One qubit and two modes with longitudinal and transverse coupling

With Pauli matrices X, Y, Z and untruncated oscillators a and b, in units of a's quantum,
H = 0.5Z + a†a + 2b†b + Z(a + a†) + 0.5X(b + b†).
Bound the ground energy E from below, by sums of squares and by constraints on the ground state's moments.

Bounds are rounded outwards (lower ones down, upper ones up). Gaps and percentages come from the printed numbers, unless stated otherwise.

H is real and commutes with Z(−1)^(b†b). A Ritz state with up to 12 quanta gives E ≤ −1.53963070, which is S ≈ 1.04 below the uncoupled level at −0.500. Dropping the squares A†A with A = Z + a and 2A†A with A = 0.25X + b leaves −1.125 + 0.5Z, so E ≥ −1.6250, a gap of 0.082 S.

Any other squares A†A may be dropped too, if what remains acts on the qubit alone. Letting A combine a, a†, b, b† and qubit operators of the same symmetry gives −1.5861, closing 46% of that gap. Further terms in A, the best pair first, with the runners-up in brackets:
iYb and iYb†: −1.5451, 94% closed (in their place, the pair with iYa would reach about −1.5451 and that with Xb −1.5458).
Za and Za†: −1.54045, 99% closed (in their place, the pair with Xb would reach about −1.54401 and that with Xa −1.54442).
Xb and Xb†: −1.54018, 99% closed (in their place, the pair with Xa would reach about −1.54045 and that with iYa −1.54045).

Pruned and rounded, such a certificate is H = R + Σ Qᵢⱼvᵢ†vⱼ, with Q positive semidefinite and given by its lower triangle:
v = (Z, a, a†, Za, Za†, iYb, iYb†),
Q = [1.017; 0.502, 0.253; 0.498, 0.249, 0.249; −0.498, −0.249, −0.249, 0.249; 0.498, 0.249, 0.249, −0.249, 0.249; 0.336, 0.083, 0.083, −0.083, 0.083, 1.971; 0.164, 0.083, 0.083, −0.083, 0.083, 0, 0.029].
Expanding reproduces H's terms with oscillators, for example:
Za: 0.502 + 0.498 = 1
Xb: 0.336 + 0.164 = 0.5
a†a: 0.253 + 0.249 + 0.249 + 0.249 = 1
b†b: 1.971 + 0.029 = 2
a: −0.498 + 0.498 = 0
a²: 0.249 − 0.249 = 0
Za²: 0.249 − 0.249 = 0
Za†a: −2·0.249 + 2·0.249 = 0
Xab: −0.083 + 0.083 = 0
Xb†a: −0.083 + 0.083 = 0
What remains is R = −1.544 + 0.002Z, whose lowest eigenvalue gives E ≥ −1.546. This short version closes 93% of the first gap.

Allowing every A that is linear in the oscillators is the same as minimizing ⟨H⟩ over moments of degree 2 with all ⟨A†A⟩ ≥ 0, and gives −1.54018. An eigenstate also has ⟨[H, O]⟩ = 0, which that optimum violates. For example, with shares from unrounded bounds:
[H, Xb] = −0.5 − 2Xb + iYb + 2i(Yab + Ya†b) has the mean 0.0043. Imposed alone, it closes under 1% of what is left.
[H, Za] = −1 − Za − i(Yab + Yb†a) has the mean 0.0015. Imposed alone, it closes under 1% of what is left.
[H, iYb] = −0.5Z + Xb − 2iYb + 2(Xab + Xa†b) − Zb² − Zb†b has the mean −0.0036. Imposed alone, it closes under 1% of what is left.
A ground state has ⟨O†[H, O]⟩ ≥ 0 as well, since O cannot lower its energy. The cases that limit the fourth moments are
O = a²: ⟨2Za†²a + 2a†²a²⟩ ≤ 0.
O = ab: ⟨0.5Xa†b†a + Za†b†b + 3a†b†ab⟩ ≤ 0.
O = b²: ⟨Xb†²b + 4b†²b²⟩ ≤ 0.

In the table O runs over the products whose commutator fits the degree, and ⟨Oᵢ†[H, Oⱼ]⟩ is a positive matrix.
constraints | moments | lower bound | gap/S | time
degree 2: squares | 17 | −1.54018 | 5.3e-4 | 10 ms
and [H, O] | 17 | −1.54014 | 4.9e-4 | 10 ms
and O†[H, O] | 17 | −1.54014 | 4.9e-4 | 20 ms
degree 4: squares alone | 75 | −1.54018 | 5.3e-4 | 40 ms
and O†[H, O] for O = a², ab, b² | 75 | −1.539648 | 1.7e-5 | 40 ms
and [H, O] | 75 | −1.5396381 | 7.1e-6 | 40 ms
and O†[H, O] | 75 | −1.53963072 | 1.9e-8 | 60 ms
Squares of degree 4 alone gain nothing, as their quartic terms cannot cancel. The solver's residuals are bounded with the ground state's ‖aᵏψ‖ ≤ 1 and ‖bᵏψ‖ ≤ 0.25ᵏ, which follow from taking those powers for O. Maximizing ⟨H⟩ under the last row's constraints gives E ≤ −1.539565 with no trial state.

With ⟨H⟩ held below the Ritz bound, the sixth row encloses these moments of the equal mixture of ground states:
moment | first row's optimum (uncertified) | proved
⟨Z⟩ | −0.984 | [−0.9862, −0.9861]
⟨Za⟩ | −0.977 | [−0.9770, −0.9768]
⟨Xb⟩ | −0.082 | [−0.0808, −0.0807]
⟨a²⟩ | 0.977 | [0.9768, 0.9770]
⟨a†a⟩ | 0.972 | [0.9732, 0.9734]
⟨b†b⟩ | 0.008 | [0.0073, 0.0074]